Temple's bound by hand for the lowest S level of (p̄, μ⁻, ⁴He)

Particle 1 is an antiproton of mass 8.88, 2 is a muon of mass 1, and 3 is a ⁴He nucleus of mass 35.28, idealized as nonrelativistic point charges in continuous space. With ħ, e and the muon's mass set to 1,
H = p₁²/17.76 + p₂²/2 + p₃²/70.56 − 2/r₁ − 2/r₂ + 1/r₁₂,
where r₁ and r₂ are measured from particle 3 and p₃ = −p₁ − p₂.
The S sector has L = 0 and even parity. Its continuum starts at E∞ = −14.18869565…, the 1s energy of (p̄, ⁴He), whose reduced mass is about 7.094. Enclose its lowest level E₁ with a single exponential, relative to the binding energy B = E∞ − E₁.

Bounds are rounded outwards (lower ones down, upper ones up). Gaps and the final percentages come from the printed numbers.

Removing the recoil. Particle 3's kinetic energy and a share of particle 1's attraction form a hydrogenic problem, so p₃²/70.56 − 0.402/r₁ ≥ −35.28 × 0.402²/2. That leaves an atom with a fixed centre:
H ≥ H′ = p₁²/17.76 + p₂²/2 − 1.598/r₁ − 2/r₂ + 1/r₁₂ − 2.850694…

The next level. Removing the positive term 1/r₁₂ lowers the first levels to −16.18869… (1s1s), −14.68869… (1s2s), −14.41091… (1s3s) and −14.31369… (1s4s). On 1s1s, 1s2s and 1s3s, r₁₂ has the matrix D ≈ [0.75971, −0.27735, −0.12075; −0.27735, 3.0025, −0.92485; −0.12075, −0.92485, 6.7511], and by Cauchy–Schwarz 1/r₁₂ is at least the operator that is D⁻¹ on them and 0 elsewhere (Bazley's projection). Adding D⁻¹ to their energies gives [−14.81415, 0.14047, 0.04383; 0.14047, −14.32661, 0.05212; 0.04383, 0.05212, −14.25486], with eigenvalues −14.8531, −14.3354 and −14.2071. 1s4s and the higher states stay put, so, rounding down, E₂ ≥ −14.336. With no level in between, (H − E₁)(H + 14.336) ≥ 0, which is Temple's E₁ ≥ ⟨H⟩ − σ²/(−14.336 − ⟨H⟩) for a state with ⟨H⟩ < −14.336 and variance σ².

An uncorrelated function. Take φ = exp(−14.2r₁ − 0.3r₂), with θᵢ the angle at particle i:
Hφ/φ ≈ −14.257589 + 0.00159343/r₁ − 1.69150/r₂ + 1/r₁₂ − (71/588) cos θ₃.
Here ⟨1/r₁⟩ = 14.2, ⟨1/r₂⟩ = 0.3, ⟨1/r₁₂⟩ ≈ 0.299746 and ⟨cos θ₃⟩ = 0, so ⟨H⟩ ≈ −14.257589 + 0.022627 − 0.507450 + 0.299746 = −14.442666, which rounds up to −14.4426. Also ⟨1/r₁₂²⟩ ≈ 0.179000, ⟨1/r₁²⟩ = 403.28, ⟨1/(r₁r₁₂)⟩ ≈ 4.25818, ⟨1/r₂²⟩ = 0.18, ⟨1/(r₂r₁₂)⟩ ≈ 0.174452, ⟨cos² θ₃⟩ = 1/3 and ⟨cos θ₃/r₁₂⟩ ≈ 0.00595272. The covariances of 1/r₁, 1/r₂, 1/r₁₂ and cos θ₃ are
[201.6, 0, 0.001787, 0; 0, 0.09000, 0.08453, 0; 0.001787, 0.08453, 0.08915, 0.005953; 0, 0, 0.005953, 0.3333].
Weighted by the coefficients in Hφ/φ, the diagonal gives 0.00051 + 0.25751 + 0.08915 + 0.00486 and the cross terms −0.28740, so σ² ≈ 0.0646. Subtracting 0.0646/0.1066 gives −15.049 ≤ E₁ ≤ −14.4426.

A correlated function. Take φ = exp(−14.2r₁ − 0.3r₂ − 0.05r₁₂):
Hφ/φ ≈ −14.2590 + 0.0015934/r₁ − 1.6915/r₂ + 1.0556/r₁₂ − (71/888) cos θ₁ − 0.015 cos θ₂ − (71/588) cos θ₃.
Here ⟨1/r₁⟩ ≈ 14.201, ⟨1/r₂⟩ ≈ 0.34994, ⟨1/r₁₂⟩ ≈ 0.34966, ⟨cos θ₁⟩ = 6934/328585, ⟨cos θ₂⟩ ≈ 0.99886 and ⟨cos θ₃⟩ = 3467/985755, so ⟨H⟩ ≈ −14.2590 + 0.0226 − 0.5919 + 0.3691 − 0.0017 − 0.0150 − 0.0004 = −14.4763, which rounds up to −14.476. The covariances of 1/r₁, 1/r₂, 1/r₁₂, cos θ₁, cos θ₂ and cos θ₃ are
[201.7, 4.010e-4, 0.002406, −0.09981, 0.008019, −0.01663; 4.010e-4, 0.1223, 0.1139, 0.008019, −0.001734, −6.107e-6; 0.002406, 0.1139, 0.1212, −3.633e-5, −0.001720, 0.008019; −0.09981, 0.008019, −3.633e-5, 0.3333, −1.211e-4, −0.3327; 0.008019, −0.001734, −0.001720, −1.211e-4, 9.888e-5, −1.221e-4; −0.01663, −6.107e-6, 0.008019, −0.3327, −1.221e-4, 0.3334].
Weighted by the coefficients in Hφ/φ, the diagonal gives 0.0005 + 0.3499 + 0.1351 + 0.0021 + 0.00000002 + 0.0049 and the cross terms −0.4130, so σ² ≈ 0.0795. Subtracting 0.0795/0.14 gives −15.044 ≤ E₁ ≤ −14.476.

For scale, a separate calculation with 111 Hylleraas terms gives −14.68625 ≤ E₁ ≤ −14.68610, whose upper end gives B ≈ 0.497. These are several choices of exp(−αr₁ − βr₂ + γr₁₂), some tuned on a coarse grid:
choice | α, β, γ | E₁ ≤ | σ² | E₁ ≥ | gap/B
hydrogenic | 14.1886…, 1.9448…, 0 | −14.241 | 3.15 | none, as ⟨H⟩ > −14.336 | –
tuned for ⟨H⟩ at γ = 0 | 14.2, 1, 0 | −14.6828 | 0.308 | −15.571 | 1.8
tuned for Temple at γ = 0 | 14.2, 0.3, 0 | −14.4426 | 0.0646 | −15.049 | 1.2
tuned for ⟨H⟩ | 14.2, 0.9, −0.1 | −14.683 | 0.3567 | −15.711 | 2.1
tuned for Temple | 14.2, 0.3, −0.05 | −14.476 | 0.0795 | −15.044 | 1.1
exact cusps | 14.1886…, 1.9448…, 0.8987… | −14.6068 | 1.607 | −20.55 | 12

One more term, ψ = (1 + t f) exp(−14.2r₁ − 0.3r₂ − 0.05r₁₂), with t chosen for the lower bound:
f | t | E₁ ≤ | σ² | E₁ ≥ | gap/B
r₁₂ | 0.035 | −14.4562 | 0.0693 | −15.033 | 1.2
r₂ | 0.11 | −14.4269 | 0.0539 | −15.020 | 1.2
The table leaves out f = r₁₂², r₁r₂ cos θ₃, (r₁ − r₂)², r₁r₂, r₁, r₂² and (r₁₂ − r₂), each of which removes under 3% of the lower bound's error. For f = r₂, in Lehmann's form, E₁ ≥ −14.336 + ‖(H + 14.336)ψ‖²/⟨ψ|H + 14.336|ψ⟩ ≈ −14.336 − (0.09920 + 0.3213t + 0.3810t²)/(0.1403 + 0.5583t + 0.1650t²), which at t = 0.11 is at least −15.020.

Measured from −14.68610, that function's upper bound is 52% of B higher and its lower bound 67% lower, against 300% without repulsion. Bazley's small matrix itself gives E₁ ≥ −14.854, which is 34% lower, and so beats every Temple bound from these one- and two-term functions.